Effective mass along ∇x from the ground state's density, in a centred rectangular lattice with plane group c2mm

In the infinite continuum, H = −∇² + (∇²√ρ)/√ρ has ground state √ρ, where

ρ = 1 − 0.4 C₁ − 0.4 C₂
C₁ = cos x cos y
C₂ = cos 2y

The coordinates are the phases of the reciprocal basis vectors, in which ∇² = ∂x² + 2∂y². For small k along ∇x the lowest band is φ|k|². Bound φ = m/m*, which is also a mean-field condensate's superfluid fraction at this density.

Bounds are rounded outwards (lower ones down, upper ones up). Percentages come from the printed numbers.

For periodic u, the state √ρ exp(iκ(x + u)) has energy κ²J, where J = ⟨ρ|∇(x + u)|²⟩ is a mean over the cell. The best u is exact to order κ², so φ = min J. Subdivision and a term-by-term estimate prove 0.2 ≤ ρ ≤ 1.46, so φ ≥ 0.2. By Cauchy–Schwarz, any conserved current also gives a lower bound. A uniform one gives φ ≥ 1/⟨1/ρ⟩ ≥ 0.81, and straight streamlines (Leggett) the mean of each line's harmonic mean, φ ≥ 0.94. At fixed x, ρ averages to 1, so no u(x) improves on φ ≤ 1.

Any u has a residual r = ∇·ρ∇(x + u), and correcting it would lower J by exactly ⟨r (−∇·ρ∇)⁻¹ r⟩. Replacing ρ there by its extremes puts the minimum between J − R/0.2 and J − R/1.46, where R = ⟨r (−∇²)⁻¹ r⟩. These four waves are needed, with −∇²f = tf:

wave | t | mean square
f₁ = sin x cos y | 3 | 1/4
f₂ = sin 2x | 4 | 1/2
f₃ = sin 2x cos 2y | 12 | 1/4
f₄ = sin x cos 3y | 19 | 1/4

∇x·∇C₁ = −f₁ and ∇x·∇C₂ = 0. So u = 0 has r = 0.4 f₁ and R = 0.4²×(1/4)/3 ≈ 0.013333, giving 0.933 ≤ φ ≤ 0.991, which gains nothing from below. Next vary u in f₁.

−∇·(C₁∇f₁) = (1/2) f₂ + (3/2) f₃
−∇·(C₂∇f₁) = −(1/2) f₁ + (7/2) f₄

With coefficient c₁, J = 1 − 0.2 c₁ + 0.8 c₁². Near its minimum, u = 0.12 f₁ has J ≈ 0.98752 and
r = 0.016 f₁ + 0.024 f₂ + 0.072 f₃ + 0.168 f₄.
Then R ≈ 0.000573 (65% from f₄, 19% from f₃, 13% from f₂ and the rest from f₁), so 0.9846 ≤ φ ≤ 0.9872. The best u has the symmetry of ∇x·∇ρ, and all such waves up to a cutoff give:

symmetrized waves in u | J ≤ | φ ≥ | φ ≤ | width/(1 − φ) | time
1 with t ≤ 3 | 0.9876 | 0.9845 | 0.9871 | 20% | 0.8 ms
3 with t ≤ 11 | 0.9875 | 0.9845 | 0.9871 | 20% | 0.9 ms
7 with t ≤ 24 | 0.98677 | 0.98649 | 0.98673 | 1.8% | 0.8 ms
16 with t ≤ 51 | 0.986693 | 0.986657 | 0.986688 | 0.23% | 0.7 ms
36 with t ≤ 131 | 0.9866825 | 0.9866788 | 0.9866820 | 0.024% | 0.8 ms
80 with t ≤ 283 | 0.98668138 | 0.98668131 | 0.98668137 | 0.00045% | 1 ms

So 1.01349841 ≤ m*/m ≤ 1.01349848. Second order in ρ − 1 gives 1 − 0.013333, which is provably too low, by about 0.11% of 1 − φ. Along ∇y, φ lies in [0.8608, 0.8609], so that direction is heavier.

Changing the modulation gives:

ρ | second order | certified φ
1 − 0.2 C₁ − 0.2 C₂ | 0.9967 | [0.9967, 0.9968]
1 + 0.2 C₁ + 0.2 C₂ | 0.9967 | [0.9965, 0.9966]
1 − 0.4 C₂ | 1 | 1
1 − 0.4 C₁ | 0.9867 | [0.9864, 0.9865]